Onsager's bound for 38 ions in a round harmonic trap

38 classical point ions move in three dimensions: 20 of kind A (charge q = 1, stiffness s = 1), 2 of kind B (charge q = 1, stiffness s = 4), 8 of kind C (charge q = 3, stiffness s = 6) and 8 of kind D (charge q = 3, stiffness s = 8). A pair at distance r has the energy qq′/r, and the trap gives each particle qsρ²/2, where ρ is its distance from the centre. A charge 10 of the same sign is fixed at the centre. Enclose the lowest energy E₀.

Bounds are rounded outwards (lower ones down, upper ones up). Percentage gaps come from the printed bounds.

Onsager's idea is to smear each charge over a ball of radius a. By Newton's theorem that can only lower the repulsions, and it adds the self-energy 3q²/(5a). The result is a charged fluid, whose energy is convex in its density, so it can't lie below the fluid's equilibrium.

The fluid. A layer that encloses the charge y balances at ρ³ = y/s, and adds (3/2)(sy²)^(1/3) per unit charge, whose integral is 0.9(sy⁵)^(1/3). Stiffer kinds lie inside, with empty gaps between them.
kind | y | ρ | energy
D | 10 to 34 | 1.077 to 1.62 | 558.75
C | 34 to 58 | 1.783 to 2.13 | 837.69
B | 58 to 60 | 2.438 to 2.466 | 72.17
A | 60 to 80 | 3.915 to 4.309 | 509.16
The total is 1977.77.

Smearing also raises a particle's trap energy by (3/10)qsa². The two costs are least at a³ = q/s, when the ball has the fluid's density, and then total 0.9q²/a. The table uses the unrounded a.
kind | a | cost each | cost in all
A | 1 | 0.9 | 18.00
B | 0.63 | 1.42866 | 2.86
C | 0.7937 | 10.20536 | 81.64
D | 0.7211 | 11.23245 | 89.86
Subtracting 192.36 gives E₀ ≥ 1785.4.

The best of 300 numerical descents gives 1785.4 ≤ E₀ ≤ 1813.7. Its particles lie at these ρ:
kind | fluid | crystal | 2a | median distance to the nearest particle of any kind
A | 3.91–4.31 | 20 at 4.06–4.08 | 2.00 | 2.64
B | 2.44–2.47 | 2 at 2.31 | 1.26 | 1.47
C | 1.78–2.13 | 8 at 1.74–1.78 | 1.59 | 1.38
D | 1.08–1.62 | 8 at 1.40–1.44 | 1.44 | 1.37

Overlapping balls account for 0.1% of the gap (uncertified, from unrounded values): 22 CD pairs within 1.51, the closest at 1.35 (0.1%) and 4 DD pairs within 1.44, the closest at 1.38 (under 0.1%). The rest is the smeared crystal's energy above the fluid's. Relative to the correlation energy, 164.1, by which the crystal undercuts the 1977.77 of the fluid, the gap is 17%. Other shapes, each at its best size, do no better:
smearing | lower bound | gap
hollow spheres | 1775.8 | 23%
Gaussian clouds | 1778.8 | 21%
balls of one radius, 0.77 | 1783.6 | 18%

By the virial theorem the trap holds a third of E₀, so in any ground state its energy is between 595.1 and 604.6.